The curvature of the energy in N for hard-core bosons on a graph of five sites and six bonds

The bonds ⟨ij⟩ are 1–2, 1–3, 2–3, 2–4, 3–4, 3–5. N bosons, at most one to a site, have H = Σ [V nᵢnⱼ − t(bᵢ†bⱼ + bⱼ†bᵢ)]. With E(N) the lowest eigenvalue, is G = E(N + 1) + E(N − 1) − 2E(N) positive?
  (a) N = 2; t = 1; V = 2
  (b) N = 2; t = 1; V = 6

Bounds are rounded outwards (lower ones down, upper ones up). Percentages come from the rounded numbers as printed.

(a) Take N = 1. No off-diagonal element is positive, so by Perron–Frobenius some ground state is nonnegative and has every symmetry. Up to the site permutation (1 4), the amplitudes (with their weights) are ψ₁ on 10000 (2), ψ₂ on 01000 (1), ψ₃ on 00100 (1), ψ₄ on 00001 (1). The weight w counts the configurations that share an amplitude. H is symmetric for the squared norm Σ wψ², and ⟨H⟩ = Σ wψ(Hψ)/Σ wψ². On the amplitudes, H acts as
  (Hψ)₁ = −ψ₂ − ψ₃
  (Hψ)₂ = −2ψ₁ − ψ₃
  (Hψ)₃ = −2ψ₁ − ψ₂ − ψ₄
  (Hψ)₄ = −ψ₃
For any positive ψ, the lowest level is a weighted average of the entry-by-entry ratios Hψ/ψ, as the overlap of ψ with that nonnegative ground state shows. So the least ratio is a lower bound (Barta), while ⟨H⟩ is an upper bound. ψ = (26, 33, 37, 14) gives Hψ = (−70, −89, −99, −37), with ratios of about −2.69, −2.70, −2.68, −2.64. The least gives E(1) ≥ −89/33 ≥ −2.6970, and ⟨H⟩ = (−3640 − 2937 − 3663 − 518)/(1352 + 1089 + 1369 + 196) = −5379/2003 ≤ −2.6854.

Take N = 2. The amplitudes (with their weights) are ψ₁ on 11000 (2), ψ₂ on 10100 (2), ψ₃ on 10010 (1), ψ₄ on 10001 (2), ψ₅ on 01100 (1), ψ₆ on 01001 (1), ψ₇ on 00101 (1). Now
  (Hψ)₁ = 2ψ₁ − ψ₂ − ψ₃ − ψ₅
  (Hψ)₂ = −ψ₁ + 2ψ₂ − ψ₃ − ψ₄ − ψ₅
  (Hψ)₃ = −2ψ₁ − 2ψ₂
  (Hψ)₄ = −ψ₂ − ψ₆ − ψ₇
  (Hψ)₅ = −2ψ₁ − 2ψ₂ + 2ψ₅ − ψ₆
  (Hψ)₆ = −2ψ₄ − ψ₅ − ψ₇
  (Hψ)₇ = −2ψ₄ − ψ₆ + 2ψ₇
ψ = (14, 19, 25, 27, 22, 35, 19) gives Hψ = (−38, −50, −66, −73, −57, −95, −51), with ratios of about −2.71, −2.63, −2.64, −2.70, −2.59, −2.71, −2.68. The least gives E(2) ≥ −19/7 ≥ −2.7143, and ⟨H⟩ = (−1064 − 1900 − 1650 − 3942 − 1254 − 3325 − 969)/(392 + 722 + 625 + 1458 + 484 + 1225 + 361) ≤ −2.6778.

Take N = 3. The amplitudes (with their weights) are ψ₁ on 11100 (2), ψ₂ on 11010 (1), ψ₃ on 11001 (2), ψ₄ on 10110 (1), ψ₅ on 10101 (2), ψ₆ on 10011 (1), ψ₇ on 01101 (1). Now
  (Hψ)₁ = 6ψ₁ − ψ₂ − ψ₃ − ψ₄
  (Hψ)₂ = −2ψ₁ + 4ψ₂ − ψ₄
  (Hψ)₃ = −ψ₁ + 2ψ₃ − ψ₅ − ψ₆ − ψ₇
  (Hψ)₄ = −2ψ₁ − ψ₂ + 4ψ₄ − ψ₆
  (Hψ)₅ = −ψ₃ + 4ψ₅ − ψ₆ − ψ₇
  (Hψ)₆ = −2ψ₃ − ψ₄ − 2ψ₅
  (Hψ)₇ = −2ψ₃ − 2ψ₅ + 4ψ₇
ψ = (3, 3, 12, 7, 8, 27, 7) gives Hψ = (−4, −1, −21, −8, −14, −47, −12), with ratios of about −1.33, −0.33, −1.75, −1.14, −1.75, −1.74, −1.71. The least gives E(3) ≥ −7/4 = −1.75, and ⟨H⟩ = (−24 − 3 − 504 − 56 − 224 − 1269 − 84)/(18 + 9 + 288 + 49 + 128 + 729 + 49) = −1082/635 ≤ −1.7039.

Hence G ≥ −1.75 − 2.697 − 2·(−2.6778) = 0.9086 and G ≤ −1.7039 − 2.6854 − 2·(−2.7143) = 1.0393, a range of 14% of the uncertified numerical value 0.960. So G > 0, and at any chemical potential μ strictly between 0.0192 and 0.9278, E − μN is lower at N = 2 than at 1 or 3.

(b) Take N = 1. Up to the site permutation (1 4), the amplitudes (with their weights) are ψ₁ on 10000 (2), ψ₂ on 01000 (1), ψ₃ on 00100 (1), ψ₄ on 00001 (1). Now
  (Hψ)₁ = −ψ₂ − ψ₃
  (Hψ)₂ = −2ψ₁ − ψ₃
  (Hψ)₃ = −2ψ₁ − ψ₂ − ψ₄
  (Hψ)₄ = −ψ₃
ψ = (26, 33, 37, 14) gives Hψ = (−70, −89, −99, −37), with ratios of about −2.69, −2.70, −2.68, −2.64. The least gives E(1) ≥ −89/33 ≥ −2.6970, and ⟨H⟩ = (−3640 − 2937 − 3663 − 518)/(1352 + 1089 + 1369 + 196) = −5379/2003 ≤ −2.6854.

Take N = 2. The amplitudes (with their weights) are ψ₁ on 11000 (2), ψ₂ on 10100 (2), ψ₃ on 10010 (1), ψ₄ on 10001 (2), ψ₅ on 01100 (1), ψ₆ on 01001 (1), ψ₇ on 00101 (1). Now
  (Hψ)₁ = 6ψ₁ − ψ₂ − ψ₃ − ψ₅
  (Hψ)₂ = −ψ₁ + 6ψ₂ − ψ₃ − ψ₄ − ψ₅
  (Hψ)₃ = −2ψ₁ − 2ψ₂
  (Hψ)₄ = −ψ₂ − ψ₆ − ψ₇
  (Hψ)₅ = −2ψ₁ − 2ψ₂ + 6ψ₅ − ψ₆
  (Hψ)₆ = −2ψ₄ − ψ₅ − ψ₇
  (Hψ)₇ = −2ψ₄ − ψ₆ + 6ψ₇
ψ = (2, 4, 6, 19, 5, 26, 8) gives Hψ = (−3, −8, −12, −38, −8, −51, −16), with ratios of about −1.5, −2, −2, −2, −1.6, −1.96, −2. The least gives E(2) ≥ −2, and ⟨H⟩ = (−12 − 64 − 72 − 1444 − 40 − 1326 − 128)/(8 + 32 + 36 + 722 + 25 + 676 + 64) = −3086/1563 ≤ −1.9744.

Take N = 3. The amplitudes (with their weights) are ψ₁ on 11100 (2), ψ₂ on 11010 (1), ψ₃ on 11001 (2), ψ₄ on 10110 (1), ψ₅ on 10101 (2), ψ₆ on 10011 (1), ψ₇ on 01101 (1). Now
  (Hψ)₁ = 18ψ₁ − ψ₂ − ψ₃ − ψ₄
  (Hψ)₂ = −2ψ₁ + 12ψ₂ − ψ₄
  (Hψ)₃ = −ψ₁ + 6ψ₃ − ψ₅ − ψ₆ − ψ₇
  (Hψ)₄ = −2ψ₁ − ψ₂ + 12ψ₄ − ψ₆
  (Hψ)₅ = −ψ₃ + 12ψ₅ − ψ₆ − ψ₇
  (Hψ)₆ = −2ψ₃ − ψ₄ − 2ψ₅
  (Hψ)₇ = −2ψ₃ − 2ψ₅ + 12ψ₇
ψ = (1, 1, 7, 4, 4, 39, 2) gives Hψ = (6, 6, −4, 6, 0, −26, 2), with ratios of about 6, 6, −0.57, 1.5, 0, −0.67, 1. The least gives E(3) ≥ −2/3 ≥ −0.6667, and ⟨H⟩ = (12 + 6 − 56 + 24 − 1014 + 4)/(2 + 1 + 98 + 16 + 32 + 1521 + 4) = −512/837 ≤ −0.6117.

Hence G ≥ −0.6667 − 2.697 − 2·(−1.9744) = 0.5851 and G ≤ −0.6117 − 2.6854 − 2·(−2) = 0.7029, a range of 18% of the numerical value 0.641. So G > 0, and at any chemical potential μ strictly between 0.7226 and 1.3077, E − μN is lower at N = 2 than at 1 or 3.